Lowest level of a decomino with free and repulsive walls

· A B · ·
C D E · ·
F G H I J

In the union of these 10 unit squares, a particle has the energy ∫|∇ψ|² + ∮αψ², so that ∂ψ/∂n + αψ = 0 on the boundary. Here α = 2 along the top of C, the top of AB and the right of BE; and α = 0 (free, or Neumann) on every other wall. Bound the lowest eigenvalue λ, in the continuum. Also bound s = ∫ψ² over the walls with α = 2, for the normalized ground state.

Bounds are rounded outwards (lower ones down, upper ones up). Gaps and the bounds on s come from the printed numbers.

A constant ψ gives λ ≤ (2×5)/10 = 1. Along a straight run of squares, the energy per unit probability is at least the lowest level of an interval with the same length and end coefficients.

direction | runs | length | α at the ends | level ≥
along x | AB | 2 | 0, 2 | 0.399
along x | CDE | 3 | 0, 2 | 0.202
along x | FGHIJ | 5 | 0, 0 | 0
along y | ADG, BEH | 3 | 0, 2 | 0.202
along y | CF | 2 | 0, 2 | 0.399
along y | I, J | 1 | 0, 0 | 0

No square's two runs are cheaper than I's, so slicing gives only λ ≥ 0.

From above, try a piecewise bilinear ψ with these corner values:

 ·  1  1  1  ·  ·
 2  3  4  1  ·  ·
 6  7  7  8 18 20
 8  8  9 13 17 20

Summed over A to J, ∫|∇ψ|² = (40 + 36 + 102 + 76 + 172 + 16 + 16 + 120 + 354 + 40)/6 = 162 and ∫ψ² = (202 + 126 + 780 + 1030 + 982 + 1900 + 2170 + 3138 + 7224 + 12676)/36 = 2519/3. The integral of ψ² is 101/3 where α = 2. So λ ≤ 688/2519 ≤ 0.2732.

Hersch's method gives each shared edge its own number p, and adds p∫ψ² over that edge to the energy on one side and −p∫ψ² on the other, which changes nothing in total. Each square then separates into intervals with these Robin coefficients at their ends (α at walls), and λ is at least the lowest square's level. The table gives each interval's two coefficients and its ground state, with rounded constants and coordinates measured within the square, and adds up the exact levels, each rounded down.

square | x ends: ground state | y ends: ground state | level ≥
A | (0, 0.31): cos(0.530x) | (−0.7, 2): sinh(0.264(1−y) + 0.13) | 0.280 − 0.070 = 0.210
B | (−0.31, 2): sin(0.820(1−x) + 0.39) | (−0.88, 2): sinh(0.685(1−y) + 0.36) | 0.672 − 0.470 = 0.202
C | (0, −0.29): cosh(0.566x) | (−0.39, 2): sin(0.730(1−y) + 0.35) | −0.321 + 0.533 = 0.212
D | (0.29, −0.09): cos(0.404x − 0.62) | (−0.38, 0.7): sin(0.221(1−y) + 0.31) | 0.162 + 0.048 = 0.210
E | (0.09, 2): sin(1.13(1−x) + 0.52) | (−1.02, 0.88): cosh(1.04(1−y) + 1.2) | 1.286 − 1.085 = 0.201
F | (0, −0.13): cosh(0.369x) | (0, 0.39): cos(0.587y) | −0.136 + 0.344 = 0.208
G | (0.13, −0.23): cosh(0.367x + 0.37) | (0, 0.38): cos(0.580y) | −0.135 + 0.336 = 0.201
H | (0.23, −0.58): cosh(0.738x + 0.32) | (0, 1.02): cos(0.867y) | −0.545 + 0.750 = 0.205
I | (0.58, −0.22): cos(0.455x − 0.91) | (0, 0): 1 | 0.207
J | (0.22, 0): cos(0.453(1−x)) | (0, 0): 1 | 0.204

Hence λ ≥ 0.201, set by E and G. Subdividing tightens this. Each row below uses the optimal p on its grid for the lower bound, and Rayleigh–Ritz with piecewise biquadratic functions for the upper one. Graded parts grow as 1:3:5:… from both ends.

parts per side | numbers p | functions | lower | upper | gap/upper | time
1 | 12 | 57 | 0.205 | 0.237 | 14% | 10 ms
2 equal | 64 | 193 | 0.217 | 0.232 | 6.5% | 20 ms
4 graded | 288 | 705 | 0.2251 | 0.2292 | 1.8% | 40 ms
8 graded | 1216 | 2689 | 0.2276 | 0.2288 | 0.52% | 0.1 s
16 graded | 4992 | 10497 | 0.22835 | 0.22864 | 0.13% | 0.5 s

If α = 2 is changed to β, the old ground state shows that the new level is at most 0.22864 + (β − 2)s.

β | lower | upper | hence
1 | 0.18780 | 0.18806 | s ≤ 0.0409
1.8 | 0.22272 | 0.22317 | s ≤ 0.0296
2.2 | 0.23287 | 0.23341 | s ≥ 0.0211
3 | 0.24691 | 0.24759 | s ≥ 0.0182

The best biquadratic trial state has s = 0.0254, with 65.5% along the right of BE, 25.1% along the top of C and 9.4% along the top of AB.